Bound states of a network with five attractive vertices and one lead

The wires are AD, AF, DF of length 1; AB, BC, BE, CE of length 2. A half-infinite lead starts at D. A continuous ψ has the energy ∫ψ′² + Σαψ(vertex)², with α = −1 at B, C, D, E and F; α = 2 at A. Count the levels λ = −κ² below the continuum, and bound them.

Bounds on λ and κ are rounded outwards (lower ones down, upper ones up), and for the supersolution κ coth κℓ is rounded down and κ/sinh κℓ up. Percentages and factors come from the printed bounds, and are rounded up.

For given vertex values, named after the vertices, the least energy is approached with ψ linear on the wires and nearly constant on the leads:

9A²/2 + B²/2 + D² + F² − AB − 2AD − 2AF − BC − BE − CE − 2DF
= (D − A − F)² + (7/2)(A − B/7 − 4F/7)² − (8/7)(F + B/4)² + (1/2)(B − C − E)² − (1/2)(C + 2E)² + (3/2)E².

With two negative squares, there are exactly two negative levels.

Cutting every wire at its midpoint lowers all levels, and forcing ψ = 0 at a vertex's neighbours raises the lowest. Either way, each attractive vertex is left at the centre of a star, whose κ solves one equation.

vertex | cut star | pinned star
B | κ[3 tanh(κ)] = 1, κ ≤ 0.612 | unbound: Σ1/ℓ = 3/2 ≥ 1
C, E | κ[2 tanh(κ)] = 1, κ ≤ 0.772 | unbound: Σ1/ℓ = 1 ≥ 1
D | κ[1 + 2 tanh(κ/2)] = 1, κ ≤ 0.624 | unbound: Σ1/ℓ = 2 ≥ 1
F | κ[2 tanh(κ/2)] = 1, κ ≤ 1.044 | unbound: Σ1/ℓ = 2 ≥ 1

So λ₁ ≥ −1.09. No pinned star binds, though the network does.

For given vertex values, the least energy plus κ²∫ψ² is a quadratic form. Its matrix Q has the diagonal α + κ×(leads) + Σκ coth κℓ and the off-diagonals −κ/sinh κℓ. At κ = 0.7, (κ coth κℓ, κ/sinh κℓ) is (1.158, 0.923) for ℓ = 1; (0.790, 0.368) for ℓ = 2. Rounded down and applied to (5, 29, 51, 6, 51, 8), Q gives

A: 5.106×5 − 0.368×29 − 0.923×(6 + 8) = 1.936
B: 1.370×29 − 0.368×(5 + 51 + 51) = 0.354
C: 0.580×51 − 0.368×(29 + 51) = 0.14
D: 2.016×6 − 0.923×(5 + 8) = 0.097
E: 0.580×51 − 0.368×(29 + 51) = 0.14
F: 1.316×8 − 0.923×(5 + 6) = 0.375

Such a positive vector with no negative row (a supersolution) makes Q positive semidefinite, so λ₁ ≥ −0.49. In general Q has one negative pivot for each level below −κ². Take the pivots from A to F.

At κ = 0.697 they are 5.10, 1.34, 0.475, 1.84, 0.010, 0.156, and at 0.696 the negative one is F's −0.17, so −0.4859 ≤ λ₁ ≤ −0.4844.
At κ = 0.471 they are 4.79, 0.880, 0.067, 1.39, −6.35, 0.0012, and at 0.47 the negative ones are E's −6.6 and F's −0.0012, so −0.22185 ≤ λ₂ ≤ −0.22090.

Against those upper bounds, κ² of the deepest cut stars overstates the binding energies by at most a factor of 2.3 and a factor of 2.7, and the supersolution, with κ set just above the numerical ground state's, overstates the first by at most 1.2%.

With R the inverse of the zero-energy form's matrix, changing one α by −1/Rᵥᵥ makes that form singular, and a level passes through zero.

vertex | α | Rᵥᵥ | the count becomes
A | 2 | 0 | 2 for every α
B | −1 | 2/3 | 3 for α < −5/2
C | −1 | 2/3 | 3 for α < −5/2
D | −1 | −5/6 | 1 for α ≥ 1/5
E | −1 | 2/3 | 3 for α < −5/2
F | −1 | −5/6 | 1 for α ≥ 1/5